The fourth gap of the optical superlattice 4 cos 4x + 4 cos 8x + 2.5 cos 10x

An atom on the infinite line has H = −d²/dx² + V with V = 4 cos 4x + 4 cos 8x + 2.5 cos 10x, of period π, in recoil units. Bound the gap between bands 4 and 5.

Bounds are rounded outwards (lower ones down, upper ones up). Percentages, and bounds on the gap for this V, come from the printed numbers.

V is even, so by Floquet theory gap n lies between the levels aₙ and bₙ that grow out of cos nx and sin nx. Here they are a₄ and b₄, of period π. Subdividing the period proves V ≥ v = −5.78, against −10.5 from the amplitudes alone.

a₄ is the third level among 1, cos 2x, cos 4x, …, where
V × 1 = 4 cos 4x + 4 cos 8x + 2.5 cos 10x
V cos 2x = 2 cos 2x + 4 cos 6x + 1.25 cos 8x + 2 cos 10x + 1.25 cos 12x
V cos 4x = 2 + 2 cos 4x + 1.25 cos 6x + 2 cos 8x + 2 cos 12x + 1.25 cos 14x
Twice the mean of f(H − E)g, for f and g up to cos 4x, is the matrix

  [−2E, 0, 4]
  [0, 6 − E, 0]
  [4, 0, 18 − E]

At E = 18.44 its pivots in Gaussian elimination (exact in sign) are −36.9, −12.4 and −0.00616. As three are negative, min–max gives a₄ < 18.44. On the omitted waves H − E ≥ q² + v − E, where q ≥ 6 is the wave number. So the Schur complement is at least the matrix minus Σ uuᵀ/(q² + v − E), with u each wave's column of couplings. For the lower bound take E = 18.14:

omitted | u | denominator
cos 6x | (0, 4, 1.25) | 36 − 5.78 − 18.14 = 12.08
cos 8x | (4, 1.25, 2) | 64 − 5.78 − 18.14 = 40.08
cos 10x | (2.5, 2, 0) | 100 − 5.78 − 18.14 = 76.08
cos 12x | (0, 1.25, 2) | 144 − 5.78 − 18.14 = 120.08
cos 14x | (0, 0, 1.25) | 196 − 5.78 − 18.14 = 172.08

The entries that change are
(1, 1): −36.28 − 16/40.08 − 6.25/76.08 ≈ −36.76135
(1, 2): 0 − 5/40.08 − 5/76.08 ≈ −0.19047
(1, 3): 4 − 8/40.08 ≈ 3.80040
(2, 2): −12.14 − 16/12.08 − 1.5625/40.08 − 4/76.08 − 1.5625/120.08 ≈ −13.56908
(2, 3): 0 − 5/12.08 − 2.5/40.08 − 2.5/120.08 ≈ −0.49710
(3, 3): −0.14 − 1.5625/12.08 − 4/40.08 − 4/120.08 − 1.5625/172.08 ≈ −0.41154

The pivots become −36.8, −13.6 and 0.00103. As only two are negative, a₄ ≥ 18.14.

b₄ is the second level among sin 2x, sin 4x, sin 6x, …, where
V sin 2x = −2 sin 2x − 1.25 sin 8x + 2 sin 10x + 1.25 sin 12x
V sin 4x = −2 sin 4x − 1.25 sin 6x + 2 sin 8x + 2 sin 12x + 1.25 sin 14x
V sin 6x = −1.25 sin 4x + 2 sin 10x + 2 sin 14x + 1.25 sin 16x
Up to sin 6x the matrix is

  [2 − E, 0, 0]
  [0, 14 − E, −1.25]
  [0, −1.25, 36 − E]

At E = 13.93 its pivots are −11.9, 0.0700 and −0.251. As two are negative, b₄ < 13.93. For the lower bound take E = 13.79:

omitted | u | denominator
sin 8x | (−1.25, 2, 0) | 64 − 5.78 − 13.79 = 44.43
sin 10x | (2, 0, 2) | 100 − 5.78 − 13.79 = 80.43
sin 12x | (1.25, 2, 0) | 144 − 5.78 − 13.79 = 124.43
sin 14x | (0, 1.25, 2) | 196 − 5.78 − 13.79 = 176.43
sin 16x | (0, 0, 1.25) | 256 − 5.78 − 13.79 = 236.43

The entries that change are
(1, 1): −11.79 − 1.5625/44.43 − 4/80.43 − 1.5625/124.43 ≈ −11.8875
(1, 2): 0 + 2.5/44.43 − 2.5/124.43 ≈ 0.0362
(1, 3): 0 − 4/80.43 ≈ −0.0497
(2, 2): 0.21 − 4/44.43 − 4/124.43 − 1.5625/176.43 ≈ 0.0790
(2, 3): −1.25 − 2.5/176.43 ≈ −1.2642
(3, 3): 22.21 − 4/80.43 − 4/176.43 − 1.5625/236.43 ≈ 22.1310

The pivots become −11.9, 0.0791 and 1.92. As only one is negative, b₄ ≥ 13.79.

So 4.21 ≤ a₄ − b₄ ≤ 4.65. With other numbers of waves in each sector:

waves | b₄ | a₄ | uncertainty/gap | time
3 | [13.79, 13.93] | [18.14, 18.44] | 10% | 2 ms
4 | [13.809, 13.850] | [18.17, 18.36] | 5.3% | 2 ms
5 | [13.809, 13.850] | [18.195, 18.232] | 1.8% | 2 ms
6 | [13.810, 13.822] | [18.195, 18.232] | 1.1% | 2 ms
7 | [13.811266, 13.811292] | [18.1971, 18.2045] | 0.17% | 3 ms
8 | [13.811266, 13.811286] | [18.19736, 18.19758] | 0.0055% | 2 ms
9 | [13.8112666, 13.8112717] | [18.197371, 18.197396] | 0.00069% | 2 ms

The gap therefore lies in [4.3860993, 4.3861294].

Perturbatively, a₄ − b₄ is about twice the amplitude for scattering from wave number −4 to 4. Keeping only forward steps:
−4 → 0 → 4: 2×2/16 ≈ 0.250
−4 → 4: 2
Twice their sum is about 4.50, which is 1.03 times the true value.

Changing one amplitude:

amplitude of cos 10x | a₄ − b₄
−2.5 | [4.38, 4.39]
0 | [4.38, 4.39]
1.25 | [4.38, 4.39]
2.5 | [4.38, 4.39]
5 | [4.37, 4.38]
7.5 | [4.37, 4.38]